Bound states of a network with one attractive vertex and four leads

The wires are AE, DE of length 1; BC, BD of length 2; AB, CE, CF, DF of length 3. Half-infinite leads start at A, B (two of them) and F. A continuous ψ has the energy ∫ψ′² + Σαψ(vertex)², with α = −1/2 at F; α = 0 at A, B, C, D and E. Count the levels λ = −κ² below the continuum, and bound them.

Bounds on λ and κ are rounded outwards (lower ones down, upper ones up), and for the supersolution κ coth κℓ is rounded down and κ/sinh κℓ up. Percentages and factors come from the printed bounds, and are rounded up.

For given vertex values, named after the vertices, the least energy is approached with ψ linear on the wires and nearly constant on the leads:

4A²/3 + 4B²/3 + 7C²/6 + 11D²/6 + 7E²/3 + F²/6 − 2AB/3 − 2AE − BC − BD − 2CE/3 − 2CF/3 − 2DE − 2DF/3
= (4/3)(A − B/4 − 3E/4)² + (1/6)(F − 2C − 2D)² + (5/4)(B − 2C/5 − 2D/5 − E/5)² + (3/10)(C − 26D/9 − 13E/9)² − (83/54)(D + 127E/83)² + (374/83)E².

With one negative square, there is exactly one negative level.

Cutting every wire at its midpoint lowers all levels, and forcing ψ = 0 at a vertex's neighbours raises the lowest. Either way, each attractive vertex is left at the centre of a star, whose κ solves one equation.

vertex | cut star | pinned star
F | κ[1 + 2 tanh(3κ/2)] = 1/2, κ ≤ 0.28 | unbound: Σ1/ℓ = 2/3 ≥ 1/2

So λ₁ ≥ −0.0784. No pinned star binds, though the network does.

For given vertex values, the least energy plus κ²∫ψ² is a quadratic form. Its matrix Q has the diagonal α + κ×(leads) + Σκ coth κℓ and the off-diagonals −κ/sinh κℓ. At κ = 0.15, (κ coth κℓ, κ/sinh κℓ) is (1.007, 0.997) for ℓ = 1; (0.514, 0.493) for ℓ = 2; (0.355, 0.323) for ℓ = 3. Rounded down and applied to (21, 21, 29, 28, 25, 52), Q gives

A: 1.512×21 − 0.323×21 − 0.997×25 = 0.044
B: 1.683×21 − 0.323×21 − 0.493×(29 + 28) = 0.459
C: 1.224×29 − 0.493×21 − 0.323×(25 + 52) = 0.272
D: 1.876×28 − 0.493×21 − 0.997×25 − 0.323×52 = 0.454
E: 2.369×25 − 0.997×(21 + 28) − 0.323×29 = 1.005
F: 0.360×52 − 0.323×(29 + 28) = 0.309

Such a positive vector with no negative row (a supersolution) makes Q positive semidefinite, so λ₁ ≥ −0.0225. In general Q has one negative pivot for each level below −κ². Take the pivots from A to F.

At κ = 0.141 they are 1.50, 1.59, 1.07, 1.70, 0.794, 0.0028, and at 0.14 the negative one is F's −0.00034, so −0.01989 ≤ λ₁ ≤ −0.01960.

Against that upper bound, κ² of the deepest cut star overstates the binding energy by at most a factor of 4.0, and the supersolution, with κ set just above the numerical ground state's, overstates it by at most 15%.

With R the inverse of the zero-energy form's matrix, changing one α by −1/Rᵥᵥ makes that form singular, and a level passes through zero.

vertex | α | Rᵥᵥ | the count becomes
A | 0 | 285/374 | 2 for α < −374/285 ≈ −1.31
B | 0 | 123/374 | 2 for α < −374/123 ≈ −3.04
C | 0 | −49/374 | 0 for α ≥ 374/49 ≈ 7.63
D | 0 | −49/374 | 0 for α ≥ 374/49 ≈ 7.63
E | 0 | 83/374 | 2 for α < −374/83 ≈ −4.51
F | −1/2 | −2 | 0 for α ≥ 0